Temple and Schur bounds for Fe₄ as a sulfide-bridged cubane

Sites 1, 2, 4 are Fe³⁺ (s = 5/2); site 3 is Fe²⁺ (s = 2). H = Σ J Sᵢ·Sⱼ over 6 bonds (model values, cm⁻¹):
J = 280 on 1–4
J = 250 on 1–2, 1–3, 2–3
J = 220 on 2–4, 3–4
Bound E(S), the lowest energy of total spin S, and find the ground state's spin.

Bounds are rounded outwards (lower ones down, upper ones up), and the squared elements w and the terms of Schur's sum are rounded up. Errors and differences come from the printed numbers.

With S(…) summing spins, H is H₀ = 250 S₂·S₃ + 220 S(2,3)·S₄ + 250 S₁·S(2,3,4) plus V = 30 S₁·S₄. If S(2,3) and S(2,3,4) have spins a and b, H₀ has Kambe's levels ε = 15 a(a+1) − 15 b(b+1) + 125 S(S+1) − 3900. Also 30 S₁·S₄ ≥ −30×(5/2)×(5/2 + 1) = −262.5.

By Weyl, a sector's nth level is at least its nth ε − 262.5; ρ is this bound for n = 2. Its first Kambe state has ⟨H⟩ = η ≥ E, where each bond of V adds J × projection factors × the dot product of the groups it joins. V's squared elements w to other states follow from 6j symbols, and only nonzero ones are listed. Temple gives E ≥ η − Σw/(ρ − η) if η < ρ. The Schur complement gives E ≥ L if L < ρ and Σ w/(ε − 262.5 − L) ≤ η − L.

S = 1/2, 10 multiplets: (a, b) = (1/2, 3) at ε = −3975, (3/2, 3) at −3930, (1/2, 2) at −3885, (5/2, 3) at −3855, …
  η = −3975 + 30×(5/6)×(−10) = −4225, and ρ = −4192.5.
  To (1/2, 2) at −3885: w = 30²×35/144 = 218.75
  Temple: E ≥ −4225 − 218.75/32.5 ≥ −4231.74.
  Schur: L = −4227.73 works, as 218.75/80.23 ≤ 2.727 ≤ 2.73.

S = 3/2, 17 multiplets: (a, b) = (3/2, 4) at ε = −3675, (1/2, 3) at −3600, (5/2, 4) at −3600, (3/2, 3) at −3555, …
  η = −3675 + 30×(5/8)×(−25/2) = −3909.375, and ρ = −3862.5.
  To (3/2, 3) at −3555: w = 30²×2025/1792 < 1017.03
  Temple: E ≥ −3909.375 − 1017.03/46.875 ≥ −3931.08.
  Schur: L = −3919.36 works, as 1017.03/101.86 ≤ 9.98459 ≤ 9.985.

Diagonalization certifies −4227.24938 ≤ E(1/2) ≤ −4227.24937. Errors from that upper end, relative to η − E ≈ −4225 + 4227.24937 = 2.24937, with Schur and Ritz keeping the lowest Kambe states exactly:
  Weyl: ≥ −4237.5 (456%)
  Temple: ≥ −4231.74 (200%)
  1 to 2 states: ≥ −4227.73 (21%), ≤ −4225 (100%)
  3 states: ≥ −4227.24938 (<0.01%), ≤ −4227.24937 (<0.01%)
Second-order perturbation theory, −4225 − 218.75/90 ≈ −4227.43, is too low by 8.0% of η − E.

For other spins Weyl gives E(5/2) ≥ −3387.5 from (5/2, 5), E(7/2) ≥ −2587.5 from (7/2, 6), E(9/2) ≥ −1537.5 from (9/2, 7), and no less for the rest. So S = 1/2 is lowest, by between −3919.36 + 4227.24937 = 307.88937 and −3909.375 + 4227.24938 = 317.87438 cm⁻¹.